Weighted clusters for the transverse-field Ising model on the ruby lattice, J = (1, −1), h = 1.5

Spins 1/2 with Pauli matrices X, Y, Z sit on the infinite ruby lattice (3.4.6.4). Its 2D cell has six sites (A1 to A6), and A4(0,1) is A4 shifted by (0,1) cells. Each cell's twelve bonds form two symmetry classes:
class 1, J₁ = 1: A1–A3, A1–A6, A2–A4, A2–A5, A3–A6, A4–A5 (making triangles)
class 2, J₂ = −1: A1–A2, A1–A4(0,1), A2–A3(−1,0), A3–A5(0,1), A4–A6(−1,0), A5–A6 (making hexagons)
H = Σ J ZᵢZⱼ − h Σ Xᵢ counts each bond once, with h = 1.5. Bound the ground-state energy per site, e.

Bounds are rounded outwards (lower ones down, upper ones up). Unless stated otherwise, gaps and percentages come from the printed numbers.

Let z₁, z₂ be the means of ⟨ZZ⟩ over each class and x that of ⟨X⟩ over the sites. Then e = z₁ − z₂ − 1.5 x. A site's X term anticommutes with its half of its bonds, of norm 2. Their squares add, so e ≥ −√(1.5² + 2²) ≥ −2.5000.

Any state bounds e from above. These repeat a unit along the given cell vectors, perhaps with commuting or disjoint gates on top, so that interval arithmetic can evaluate them on the infinite lattice.
optimized unit | repeated by | e ≤
18 unentangled spins | (1,1) (1,−2) | −1.7874
twelve spins with 24 commuting gates exp(−iθSᶻSᶻ), one a bond, in local axes | (1,0) (1,−2) | −1.8109
one 16-site and one 8-site cluster | (2,−2) (1,1) | −1.8102
one 16-site and one 8-site cluster joined by five 4-site and one 3-site gate | (2,−2) (1,1) | −1.8277

For Anderson's cluster bound, spread one cell's total couplings, 6 for z₁, −6 for z₂ and −9 for x, over the matching terms in a cluster, to make an operator W. Averaged over its symmetry copies, ⟨W⟩ = 6e in the ground state, so e ≥ λ/6 for its lowest eigenvalue λ. The weights can be tuned, and other terms added with weights that cancel over equivalent places, since neither changes that average. These are five of 38 clusters tried with tuned weights, each the best trade-off of bound and simplicity in its size range, except III, picked as a weaker contrast:
I, A1 with its four neighbours: A1, A3, A6, A2, A4(0,1)
II, a class-2 bond with its six neighbours: A1, A2, A5, A6, A3, A4, A3(−1,0), A4(0,1)
III, a square with four of its six neighbours: A1, A2, A5, A6, A3(−1,0), A3(0,−1), A4(1,0), A4(0,1)
IV, a square with its six neighbours: A1, A2, A5, A6, A3, A4, A3(−1,0), A3(0,−1), A4(1,0), A4(0,1)
V, a class-2 bond with its six neighbours and four further sites: A1, A2, A5, A6, A3, A4, A3(−1,0), A4(0,1), A5(−1,1), A6(−1,1), A3(0,−1), A4(1,0)

The table has certified lower bounds on e, with the number of free weights in brackets. The gap is from a row's best bound to the best trial state's energy, relative to that energy's magnitude, 1.8277.
cluster | sites | bonds by class | equal weights | tuned weights | added pair terms | added three-site terms | gap | seconds
I | 5 | 3+2 | −2.0790 | −1.9476 (3) | −1.9340 (5) | −1.9301 (7) | 5.6% | 0.1
II | 8 | 6+4 | −2.0260 | −1.9124 (7) | −1.8953 (24) | −1.8926 (88) | 3.6% | 3
III | 8 | 2+6 | −2.4358 | −2.2917 (2) | −2.2914 (4) | −2.2913 (6) | 25% | 0.4
IV | 10 | 6+6 | −2.0020 | −1.8944 (4) | −1.8880 (14) | −1.8863 (46) | 3.2% | 2
V | 12 | 6+9 | −1.9659 | −1.8875 (12) | −1.8727 (71) | not run | 2.5% | 16
On V, tuned weights close 57% of the gap from −1.9659 and added pair terms 11%. The 5 sites of I beat the 8 of III by 0.3612.

Number the sites of V from 1 to 12. Each row's terms share its weight evenly.
for | terms | equal weight | mean in a ground state of that W | tuned weight
z₁ | 1–4, 2–3 | 2 | −0.634 | 2.29
z₁ | 1–5, 2–6 | 2 | −0.147 | 1.89
z₁ | 3–6, 4–5 | 2 | −0.116 | 1.82
z₂ | 1–2 | −2/3 | 0.733 | −1.63
z₂ | 1–8, 2–7 | −4/3 | 0.668 | −1.89
z₂ | 3–4 | −2/3 | 0.672 | −1.14
z₂ | 3–11, 4–12 | −4/3 | 0.530 | −1.06
z₂ | 7–9, 8–10 | −4/3 | 0.616 | −0.33
z₂ | 9–10 | −2/3 | 0.607 | 0.05
x | 1, 2 | −1.5 | 0.503 | −4.25
x | 3, 4 | −1.5 | 0.559 | −3.02
x | 5, 6 | −1.5 | 0.941 | −0.3
x | 7, 8 | −1.5 | 0.651 | −1.08
x | 9, 10 | −1.5 | 0.674 | 0
x | 11, 12 | −1.5 | 0.832 | −0.35
Equal weights let x be 0.503 on site 1 but 0.941 on the equivalent site 5. Tuning gives these two terms the weights −2.1 and −0.15, and both means become 0.712 in a mixture of the tuned W's lowest states. With these rounded weights, interval Cholesky factorization proves W ≥ −11.3257, so e ≥ −1.8877. The table's −1.8875 comes from a separate certificate, with the weights tuned to seven decimals.

That optimum still tells apart operators that the lattice makes equivalent. Added terms equalize the sets (a), (b) and (c) in turn, each the best of up to four tried, using six of the 59 further free weights.
set | added terms | mean just before its turn | weight
(a) | Z₁Z₉, Z₂Z₁₀ | 0.419 | −0.32
(a) | Z₇Z₈ | 0.474 | 0.14
(a) | Z₁₁Z₁₂ | 0.550 | 0.18
(b) | Y₁Y₃, Y₂Y₄ | 0.025 | −0.25
(b) | Y₅Y₈, Y₆Y₇ | 0.104 | 0.09
(b) | Y₅Y₁₂, Y₆Y₁₁ | 0.209 | 0.16
(c) | Y₃Y₉, Y₄Y₁₀ | 0.007 | −0.13
(c) | Y₆Y₈, Y₅Y₇ | 0.064 | 0.03
(c) | Y₆Y₁₂, Y₅Y₁₁ | 0.181 | 0.1
The 15 earlier weights are now 2.23, 1.88, 1.89, −1.53, −1.6, −1.41, −1.37, −0.11, 0.02, −4.12, −3.61, −0.36, −0.58, −0.12, −0.21. With this rounding, W ≥ −11.2868, so e ≥ −1.8812, a gain of 0.0065. With unrounded weights, the three steps bring 37%, 40% and 23% of the gain. The table's −1.8727 comes from a separate certificate, with all 71 free weights tuned to seven decimals.

The best lower bound is the table's entry for V with added pair terms, whose certificate isn't printed. So −1.8727 ≤ e ≤ −1.8277, which is 0.0403 to 0.0853 below the unentangled state's −1.7874. Diagonalizing 12 sites with periods (1,0) (1,−2) gives an uncertified −1.8267, which the upper bound rules out for the infinite lattice.
uncertified mean | optimum of cluster V | best trial state | difference × coefficient in e
z₁ | −0.2689 | −0.2616 | 0.0073
z₂ | 0.5451 | 0.5484 | −0.0033
x | 0.7058 | 0.6785 | 0.0410
The last column adds up to 0.0450, which is cluster V's gap.

Retuning cluster IV, without added terms, at other values of h gives these bounds, beside its uncertified means:
h | e ≥ | z₁ | z₂ | x
0 | −1.3334 | −0.33 | 1.00 | 0.00
0.5 | −1.3914 | −0.33 | 0.94 | 0.24
1 | −1.5839 | −0.31 | 0.75 | 0.52
2 | −2.2830 | −0.22 | 0.39 | 0.83
2.5 | −2.7179 | −0.18 | 0.29 | 0.90
3.5 | −3.6494 | −0.13 | 0.18 | 0.95
Used as a trial state at another h, the original ground state has energy e + (−x)(h − 1.5), which can't be below that row's bound. Since e ≤ −1.8277, h = 2.5 gives x ≤ (−2.7179 + 1.8277)/(−1) ≤ 0.891 and h = 1 gives x ≥ (−1.5839 + 1.8277)/0.5 ≥ 0.487.